Local-energy lower bounds in the M = 0⁺ sector of charges −1, −1, +1 with masses 6, 1, 6 in a plane

Particles 1, 2 and 3 have charges −1, −1, +1 and masses 6, 1, 6, and move in a continuous plane, with 1/r potentials. With ħ = 1,
H = p₁²/12 + p₂²/2 + p₃²/12 − 1/r₁ − 1/r₂ + 1/r₁₂,
where r₁ and r₂ are measured from particle 3 and p₃ = −p₁ − p₂.
The M = 0⁺ sector has angular momentum 0 and even parity under reflection. Its continuum starts at E∞ = −6, the 1s energy of the pair (1, 3), whose reduced mass is 3. Bound the bottom E₁ of its spectrum from below without knowing any higher level, with gaps relative to |E∞|.

Bounds are rounded outwards (lower ones down, upper ones up). Gaps come from the printed numbers, as does the final percentage, which is rounded up.

Barta's inequality. Take φ = exp(−S), which needn't be normalizable. Writing ψ = φf gives ⟨H⟩ = ∫ |φ|² Σᵢ|∇ᵢf|²/(2mᵢ) + ⟨Hφ/φ⟩, so E₁ is at least the infimum of the local energy Hφ/φ = V + Σᵢ(ΔᵢS − |∇ᵢS|²)/(2mᵢ). The poles of the potential V cancel if S's slope in each distance is exactly that pair's reduced mass times its attraction, divided by ½ (in a plane), here 3 × 1/0.5, (6/7) × 1/0.5 and −(6/7) × 1/0.5. That gives S₀ = 6r₁ + (12/7)r₂ − (12/7)r₁₂ and, with θᵢ the angle at particle i,
Hφ/φ = −66/7 + (12/7) cos θ₁ + (144/49) cos θ₂ − (12/7) cos θ₃.
This is least on a straight line, since a stationary triangle would need all three cosines' coefficients to share a strict sign. With particle 1, 2 or 3 in the middle it is −486/49, −606/49 or −150/49, so E₁ ≥ −606/49. Dropping the repulsion and p₃² gives −14, which is worse. From above, 140 Hylleraas terms reach only −5.999945, so the bound is E₁ ≤ E∞ ≤ −6.00000.

Cubic corrections. Take S = S₀ + P/(ℓ² + r₁² + r₂²) with ℓ = 0.8, where the cubic P leaves those slopes unchanged wherever two particles meet. Hφ/φ is concave in P, so the best P solves a convex problem. Its terms were dropped one at a time, always the one least missed on a sample of triangles. The table admits them in the reverse order, and gives the best bound so far:
term added | E₁ ≥ | gap/|E∞|
r₁₂² | −606/49 | 1.1
r₂(r₁² − r₁₂²) | −606/49 | 1.1
r₁³ | −11.18 | 0.86
r₂³ | −8.91 | 0.49
r₁(r₂² − r₁₂²) | −8.47 | 0.41
r₁₂³ | −7.99 | 0.33
[r₁r₂(r₁ + r₂ − r₁₂) + r₁₂(r₁² + r₂²)/2] | −7.61 | 0.27
r₂² | −7.55 | 0.26
r₁² | −7.52 | 0.25
r₁₂(r₁² − r₂²) | −7.52 | 0.25
With all the terms, ℓ = 0.1 gives −8.71, ℓ = 0.3 gives −7.81 and ℓ = 2 gives −8.38.

Certificates. Clearing denominators turns Hφ/φ − E into a polynomial of degree 11, and its Bernstein coefficients are checked to be nonnegative on boxes of size and shape that cover all triangles, however large. With P's coefficients rounded, which can cost a little,
P = 1.15r₁₂² − 2.1r₁³ − 1.05r₂³ − 1.05r₂(r₁² − r₁₂²) proves E₁ ≥ −8.92;
P = 1.34r₁₂² − 2.87r₁³ − 1.76r₂³ − 1.58r₁₂³ − 2.14r₁(r₂² − r₁₂²) − 2.33r₂(r₁² − r₁₂²) + 2.15[r₁r₂(r₁ + r₂ − r₁₂) + r₁₂(r₁² + r₂²)/2] proves E₁ ≥ −7.63. On a few triangles, the local energy of S₀ compares as follows with that for the last P, whose three parts use the unrounded slopes:
r₁, r₂, r₁₂ | Hφ/φ for S₀ | S's three slopes | V | terms linear in S | quadratic term | Hφ/φ
0.3, 0.6, 0.6 | −6.9 | 5.35, 0.611, 0.530 | −3.3 | 2.9 | −5.7 | −6.1
0.3, 1.5, 1.8 | −3.1 | 6.10, 0.0325, 0.268 | −3.4 | 3.0 | −6.5 | −6.9
0.6, 0.3, 0.3 | −12.4 | 3.86, 1.44, −0.188 | −1.67 | 4.45 | −4.78 | −2.00
0.6, 0.9, 1.2 | −5.3 | 4.64, 0.379, 0.828 | −1.944 | 0.037 | −4.719 | −6.626
0.6, 3, 3 | −6.5 | 5.84, −0.245, 0.407 | −1.7 | 1.4 | −5.7 | −6.0
0.9, 1.2, 1.5 | −6.0 | 4.11, 0.282, 0.922 | −1.3 | −0.2 | −3.9 | −5.4
1.5, 0.6, 1.2 | −9.9 | 2.58, 1.72, 0.846 | −1.5 | 2.1 | −3.6 | −3.0
1.8, 2.4, 3 | −6.0 | 4.04, 0.403, 0.613 | −0.64 | −0.24 | −3.47 | −4.35

What holds the cubic bound down at ℓ = 0.8. The dual optimum (uncertified) is a distribution over the triangles where Hφ/φ is least. Each row merges nearby triangles and shows the heaviest:
weight | r₁, r₂, r₁₂
42% | 0.326, 0.766, 1.000
23% | ≈ 0, 0.614, 0.614 (flat)
17% | 0.116, 0.116, ≈ 0 (flat)
11% | infinitely large, as 1.00 : 1.00 : ≈ 0 (flat)
4% | infinitely large, as 1.00 : ≈ 0 : 1.00 (flat)
2% | 0.313, ≈ 0, 0.313 (flat)
1% | all others

Higher degrees. Take S = S₀ + P/(ℓ² + r₁² + r₂²)ⁿ, with P of degree 2n + 1 and ℓ from a coarse scan:
n | coefficients | ℓ | E₁ ≥ | gap/|E∞| | seconds
1 | 10 | 0.8 | −7.52 | 0.25 | 0.7
2 | 40 | 0.3 | −6.0405 | 0.0068 | 7
3 | 98 | 0.5 | −6.00193 | 3.2e-4 | 70
So −6.00193 ≤ E₁ ≤ −6.00000. That doesn't decide whether particle 2 binds, but any binding is under 0.033% of |E∞|.